A bulk donor with uniaxial chiral spin–orbit coupling, in a Zeeman field

In effective atomic units, H = ½p² + 1.5(σ_xp_x + σ_yp_y) + σ_zp_z − 0.2σ_z − 1/r, with Pauli matrices σ. Enclose E, the lowest level with J_z = L_z + σ_z/2 = −1/2, in the 3D continuum.

Bounds, including intermediate ones, are rounded outwards (lower ones down, upper ones up). Gaps and percentages come from the printed numbers.

Without the attraction, H₀ has the lowest band ½p² − √((1.5p_x)² + (1.5p_y)² + (p_z − 0.2)²). At its minimum the spin makes an angle with the field whose cosine is 0.16, and the energy is E₀ = −1.5²/2 − 0.2²/2.5 = −1.141.

Absorbing the coupling into a matrix gauge field costs at most (1 + 2.25 + 2.25)/2, so the diamagnetic inequality gives E ≥ −0.5 − 2.75 − 0.2 = −3.45. Giving 0.2p² to the attraction puts its lowest level in this sector, n = 1, at −0.5/0.4. Then the band of H₀ − 0.2p² starts at −1.5²/1.2 − 0.6·0.2²/2.5 = −1.8846. Together, E ≥ −3.1346. From above, the trial function e^(−λr) with nℓ, m, spin = 1s, 0, ↓ has ⟨H⟩ = 0.5λ² − λ + 0.2, and λ = 1 gives E ≤ −0.3.

To prove E ≥ ε, show that H − ε has no negative eigenvalue. For a share t of the kinetic energy, write H − ε = [t(p² + λ²)/2 − 1/r] + W. The bracket is diagonal in the Sturmians, which are Coulomb functions with the common exponent λ and ⟨1/r⟩ = 1, here times i^ℓ. Its entries are tλn − 1, with n = radial nodes + ℓ + 1, so only the first few are negative. If W ≥ 0, then W ≥ WP(PWP)⁻¹PW for any projector P (Aronszajn), and with P on a few Sturmians that leaves a finite matrix. For one function φ, with w = ⟨s, Wφ⟩ on each Sturmian s, the determinant changes sign, so that one negative eigenvalue is lifted, if ⟨φ, Wφ⟩ + Σw²/(tλn − 1) < 0. Sturmians left out of a table have w = 0.

Take t = 0.32, λ = 2.2 and ε = −2.44. Then the band of H₀ − 0.16p² starts at −1.5²/1.36 − 0.68·0.2²/2.5 ≥ −1.66530. That is at least ε + tλ²/2 = −1.6656, so W ≥ 0. For the single Sturmian φ with nℓ, m, spin = 1s, 0, ↓,
  Wφ = [1.496/r + 0.02 + 1.5(σ_xp_x + σ_yp_y) + σ_zp_z − 0.2σ_z]φ.
The table has each operator's element between s and φ at λ = 1. By scaling, w is their sum with the weights 0.02/2.2 ≈ 0.0090909, 1.5, 1 and −0.2/2.2 ≈ −0.090909, plus 1.496 for s = φ.
s (nℓ, m, spin) | overlap | σ_xp_x + σ_yp_y | σ_zp_z | σ_z | w | tλn − 1 | w²/(tλn − 1)
1s, 0, ↓ | 1 | 0 | 0 | −1 | 1.596 | −0.296 | −8.605
2s, 0, ↓ | −√2/2 | 0 | 0 | √2/2 | −0.07071 | 0.408 | 0.012
2p, 0, ↓ | 0 | 0 | −√2/2 | 0 | −0.7071 | 0.408 | 1.225
2p, −1, ↑ | 0 | 1 | 0 | 0 | 1.500 | 0.408 | 5.515
The last column and ⟨φ, Wφ⟩ = 1.596 add up to −0.26 < 0. That lifts the bracket's only negative entry, so E ≥ −2.44.

A mixture φ = Σ c·s does better, at t = 0.32, λ = 1.8 and ε = −2.2. Then the band of H₀ − 0.16p² starts at −1.5²/1.36 − 0.68·0.2²/2.5 ≥ −1.66530. That covers ε + tλ²/2 = −1.6816. With ⟨X⟩ for ⟨s, Xφ⟩ at λ = 1.8,
  w = ⟨s, Wφ⟩ = 1.224·n·c + 0.58⟨1⟩ + 1.5⟨σ_xp_x + σ_yp_y⟩ + ⟨σ_zp_z⟩ − 0.2⟨σ_z⟩.
s (nℓ, m, spin) | c | ⟨1⟩ | ⟨σ_xp_x + σ_yp_y⟩ | ⟨σ_zp_z⟩ | ⟨σ_z⟩ | w | tλn − 1 | w²/(tλn − 1)
1s, 0, ↓ | 15 | 7.9405 | −7.0000 | −2.1213 | −7.9405 | 11.932 | −0.424 | −335.78
2s, 0, ↓ | 1 | −4.7814 | 0 | 0 | 4.7814 | −1.2815 | 0.152 | 10.804
2p, 0, ↓ | 3 | 3.33333 | 0 | −10.6066 | −3.33333 | −0.66260 | 0.152 | 2.8884
2p, −1, ↑ | −7 | −7.7778 | 15.000 | 0 | −7.7778 | 2.4084 | 0.152 | 38.160
3s, 0, ↓ | 0 | −0.68041 | 4.0415 | 1.2247 | 0.68041 | 6.7562 | 0.728 | 62.701
3p, 0, ↓ | 0 | −1.6667 | 0 | −1.0000 | 1.6667 | −2.3000 | 0.728 | 7.2665
3p, −1, ↑ | 0 | 3.8889 | 1.4142 | 0 | 3.8889 | 3.5991 | 0.728 | 17.793
3d, 0, ↓ | 0 | 0 | 5.7155 | −3.4641 | 0 | 5.1092 | 0.728 | 35.857
3d, −1, ↑ | 0 | 0 | 4.24264 | −7.00000 | 0 | −0.63604 | 0.728 | 0.556
Here Σ cw = 158.9 and the last column sums to −159.8. Their total is negative, so E ≥ −2.2.

Now P takes all Sturmians with n ≤ N. The upper bound is Rayleigh–Ritz's in the same shells, with its own λ, and both are checked in interval arithmetic.
N | functions | λ | t | lower | upper | gap/binding | seconds, given λ
1 | 1 | 2.2 | 0.32 | −2.44 | −0.3 | 2.4 | 0.009
2 | 4 | 2.1 | 0.276 | −2.18 | −1.83 | 0.39 | 0.01
3 | 9 | 2.1 | 0.25 | −2.081 | −1.978 | 0.11 | 0.009
5 | 25 | 2.1 | 0.244 | −2.0407 | −2.0348 | 0.0066 | 0.01
7 | 49 | 2.1 | 0.244 | −2.03845 | −2.03814 | 3.5e-4 | 0.02
10 | 100 | 2.1 | 0.243 | −2.0383263 | −2.0383228 | 3.9e-6 | 0.03
14 | 196 | 2.1 | 0.24 | −2.0383249174 | −2.0383249097 | 8.6e-9 | 0.04
The binding energy obeys 0.8973249097 ≤ E₀ − E ≤ 0.8973249174, and relative gaps use its lower end. The earlier lower bounds fall short of the best upper one by 157% (diamagnetic inequality), 122% (shared kinetic energy), 45% (one-function projection) and 18% (mixture).

Perturbation theory from −1/2 adds 0.2 at first order, and −2.75 (ℓ = 1) at second order. Its total, −3.05, is below the best lower bound by 113% of the binding energy.

Keeping only the lowest angular momenta, at N = 7 and the same λ, with t searched afresh:
max ℓ | its weight in ψ at N = 14 (uncertified) | lower | upper
0 | 0.4855 | −2.42 | −0.2
1 | 0.4516 | −2.130 | −1.948
2 | 0.0485 | −2.054 | −2.018
3 | 0.0122 | −2.0410 | −2.0347
4 | 0.0018 | −2.03872 | −2.03767

The best Ritz function's moments (uncertified), with the first trial's in brackets, are ⟨1/r⟩ ≈ 1.42 (1.00), ⟨r⟩ ≈ 1.00 (1.50), ⟨σ_xp_x + σ_yp_y⟩ ≈ −1.65 (0), ⟨σ_zp_z⟩ ≈ −0.219 (0) and ⟨σ_z⟩ ≈ −0.0992 (−1.00).

Other levels, bounded the same way:
sector | level | lower | upper | level − E ≥ | ≤
J_z = 1/2 | 1 | −2.12900 | −2.12899 | −0.09068 | −0.09066
J_z = 3/2 | 1 | −1.64012 | −1.64011 | 0.39820 | 0.39822
J_z = −3/2 | 1 | −1.61277 | −1.61276 | 0.42555 | 0.42557

Varying a factor on the coupling:
factor | E₀ | binding at least | at most
0.3 | −0.245 | 0.37717 | 0.37719
0.7 | −0.5839 | 0.73262 | 0.73263
1 | −1.141 | 0.89732 | 0.89733
1.4 | −2.213 | 1.06671 | 1.06679